A two-dimensional donor in a disc with a magnetic field and a flux line: hypervirial bounds

In effective atomic units, H = ½(−i∇ + A)² − 1/r acts in the 2D continuum region r < 3, with ψ = 0 at r = 3. The vector potential A_φ = 0.125r + 0.25/r describes a uniform field B = 0.25 and a line of 0.25 flux quanta at the centre. States go as e^(imφ). The wave function is regular at r = 0. Use moments of the density to locate E, the second level with m = 0, and its force on the wall at r = R = 3, meaning −∂E/∂R at fixed potential. Levels are counted within that sector.

Bounds, including intermediate ones, are rounded outwards (lower ones down, upper ones up). Gaps come from the printed numbers.

Here ½(m/r + A_φ)² = 0.03125/r² + 0.03125 + 0.0078125r², so the kinetic energy has angular momentum 1/4. With r = 3x and e = 18E, u = √r × (radial function) obeys −u″ + Qu = eu, where Q = −(3/16)/x² − 6/x + 9/16 + (81/64)x². Let ∫u² dx = 1 and w = u′(1)². For g(0) = 0, the commutator with g∂ + ∂g gives ⟨Dg⟩ = g(1)w, where Dg = ½g‴ + 2(e − Q)g′ − Q′g. So
  g = x: w = 2e + 6⟨1/x⟩ − 9/8 − (81/16)⟨x²⟩
  g = x²: w = 4e⟨x⟩ + (3/8)⟨1/x⟩ + 18 − (9/4)⟨x⟩ − (243/32)⟨x³⟩
  g = x³: w = 6e⟨x²⟩ + 15/4 + 30⟨x⟩ − (27/8)⟨x²⟩ − (81/8)⟨x⁴⟩
  g = x⁴: w = 8e⟨x³⟩ + (105/8)⟨x⟩ + 42⟨x²⟩ − (9/2)⟨x³⟩ − (405/32)⟨x⁵⟩
  g = x⁵: w = 10e⟨x⁴⟩ + (63/2)⟨x²⟩ + 54⟨x³⟩ − (45/8)⟨x⁴⟩ − (243/16)⟨x⁶⟩
  g = x⁶: w = 12e⟨x⁵⟩ + (495/8)⟨x³⟩ + 66⟨x⁴⟩ − (27/4)⟨x⁵⟩ − (567/32)⟨x⁷⟩
  g = x⁷: w = 14e⟨x⁶⟩ + (429/4)⟨x⁴⟩ + 78⟨x⁵⟩ − (63/8)⟨x⁶⟩ − (81/4)⟨x⁸⟩
  g = x⁸: w = 16e⟨x⁷⟩ + (1365/8)⟨x⁵⟩ + 90⟨x⁶⟩ − 9⟨x⁷⟩ − (729/32)⟨x⁹⟩
If Dg > 0 inside and g(1) ≤ 0, the two sides have opposite signs, so no level has that e. Dg is linear in e, so checking two energies excludes all between. The windows below are placed knowing the levels, from local-energy bounds.

g = −2x + 32x² − 139x³ + 299x⁴ − 379x⁵ + 293x⁶ − 129x⁷ + 25x⁸ has g(1) = 0 and
  x·Dg = e(−4x + 128x² − 834x³ + 2392x⁴ − 3790x⁵ + 3516x⁶ − 1806x⁷ + 400x⁸) + 57x − (2541/8)x² + (4395/4)x³ − (31401/8)x⁴ + 9042x⁵ − (369867/32)x⁶ + (144351/16)x⁷ − (173331/32)x⁸ + (10449/4)x⁹ − (18225/32)x¹⁰.
At e = −6 that is 81x − (8685/8)x² + (24411/4)x³ − (146217/8)x⁴ + 31782x⁵ − (1044939/32)x⁶ + (317727/16)x⁷ − (250131/32)x⁸ + (10449/4)x⁹ − (18225/32)x¹⁰, which stays above 2x on 0 < x < 1, coming closest near x = 0.27.
At e = −4 that is 73x − (6637/8)x² + (17739/4)x³ − (107945/8)x⁴ + 24202x⁵ − (819915/32)x⁶ + (259935/16)x⁷ − (224531/32)x⁸ + (10449/4)x⁹ − (18225/32)x¹⁰, which stays above 0.27x on 0 < x < 1, coming closest near x = 0.49.
This excludes −6 ≤ e ≤ −4.

g = 4x − 63x² + 301x³ − 663x⁴ + 801x⁵ − 562x⁶ + 219x⁷ − 37x⁸ has g(1) = 0 and
  x·Dg = e(8x − 252x² + 1806x³ − 5304x⁴ + 8010x⁵ − 6744x⁶ + 3066x⁷ − 592x⁸) + 3/8 − (39/4)x + (3759/8)x² − (29205/8)x³ + (382149/32)x⁴ − (42315/2)x⁵ + (734511/32)x⁶ − (275517/16)x⁷ + (164655/16)x⁸ − (17739/4)x⁹ + (26973/32)x¹⁰.
At e = 1 that is 3/8 − (7/4)x + (1743/8)x² − (14757/8)x³ + (212421/32)x⁴ − (26295/2)x⁵ + (518703/32)x⁶ − (226461/16)x⁷ + (155183/16)x⁸ − (17739/4)x⁹ + (26973/32)x¹⁰, which stays above 0.14 on 0 < x < 1, coming closest near x = 0.48.
At e = 3 that is 3/8 + (57/4)x − (2289/8)x² + (14139/8)x³ − (127035/32)x⁴ + (5745/2)x⁵ + (87087/32)x⁶ − (128349/16)x⁷ + (136239/16)x⁸ − (17739/4)x⁹ + (26973/32)x¹⁰, which stays above 0.25 on 0 < x < 1, coming closest near x = 0.14.
This excludes 1 ≤ e ≤ 3.

g = −4x + 65x² − 246x³ − 83x⁴ + 2165x⁵ − 4517x⁶ + 3397x⁷ − 1214x⁹ + 437x¹⁰ has g(1) = 0 and
  x·Dg = e(−8x + 260x² − 1476x³ − 664x⁴ + 21650x⁵ − 54204x⁶ + 47558x⁷ − 21852x⁹ + 8740x¹⁰) + 3/8 + 252x − (68925/8)x² + 65562x³ − (5206383/32)x⁴ + (452151/8)x⁵ + (9488199/32)x⁶ − (5907237/16)x⁷ + (3680079/32)x⁸ − (13359/2)x⁹ − (19665/4)x¹⁰ + (245835/8)x¹¹ − (389367/32)x¹².
At e = 27 that is 3/8 + 36x − (12765/8)x² + 25710x³ − (5780079/32)x⁴ + (5128551/8)x⁵ − (37344057/32)x⁶ + (14637819/16)x⁷ + (3680079/32)x⁸ − (1193367/2)x⁹ + (924255/4)x¹⁰ + (245835/8)x¹¹ − (389367/32)x¹², which stays above 0.37 on 0 < x < 1, coming closest near x = 0.
At e = 29 that is 3/8 + 20x − (8605/8)x² + 22758x³ − (5822575/32)x⁴ + (5474951/8)x⁵ − (40813113/32)x⁶ + (16159675/16)x⁷ + (3680079/32)x⁸ − (1280775/2)x⁹ + (994175/4)x¹⁰ + (245835/8)x¹¹ − (389367/32)x¹², which stays above 0.37 on 0 < x < 1, coming closest near x = 0.
This excludes 27 ≤ e ≤ 29.

Local-energy bounds show that the second level is the only one between e = 3 and 27, with the next Δ ≈ 44.5 higher. For each degree of g, linear programs extend chains of excluded windows inwards from those two values until the steps become small, each aimed part of the way to the known level and checked exactly. On what is left, any g with g(1) = 1 puts w between the extremes of Dg.
degree | new windows | e ≥ | e ≤ | gap/Δ | w ≥ | w ≤ | seconds
4 | 0 | 3 | 27 | 0.54 | – | – | 0.04
6 | 0 | 3 | 27 | 0.54 | – | – | 0.07
8 | 5 | 12 | 27 | 0.34 | 42 | 76 | 0.2
10 | 15 | 13.62 | 14.19 | 0.013 | 45.6 | 46.9 | 0.5
12 | 13 | 13.849 | 13.874 | 5.6e-4 | 46.103 | 46.153 | 0.5
14 | 17 | 13.85946 | 13.86015 | 1.6e-5 | 46.1236 | 46.1251 | 0.8
The best of these give 0.769970 ≤ E ≤ 0.770009, and the force w/(2R³) = w/54 lies between 0.854140 and 0.854169.

The eigenfunction has e ≈ 13.86, ⟨1/x⟩ ≈ 3.551, ⟨x⟩ ≈ 0.5386 and ⟨x²⟩ ≈ 0.3509 (uncertified), so the first relation reads w ≈ 27.72 + 21.31 − 1.13 − 1.78 ≈ 46.1.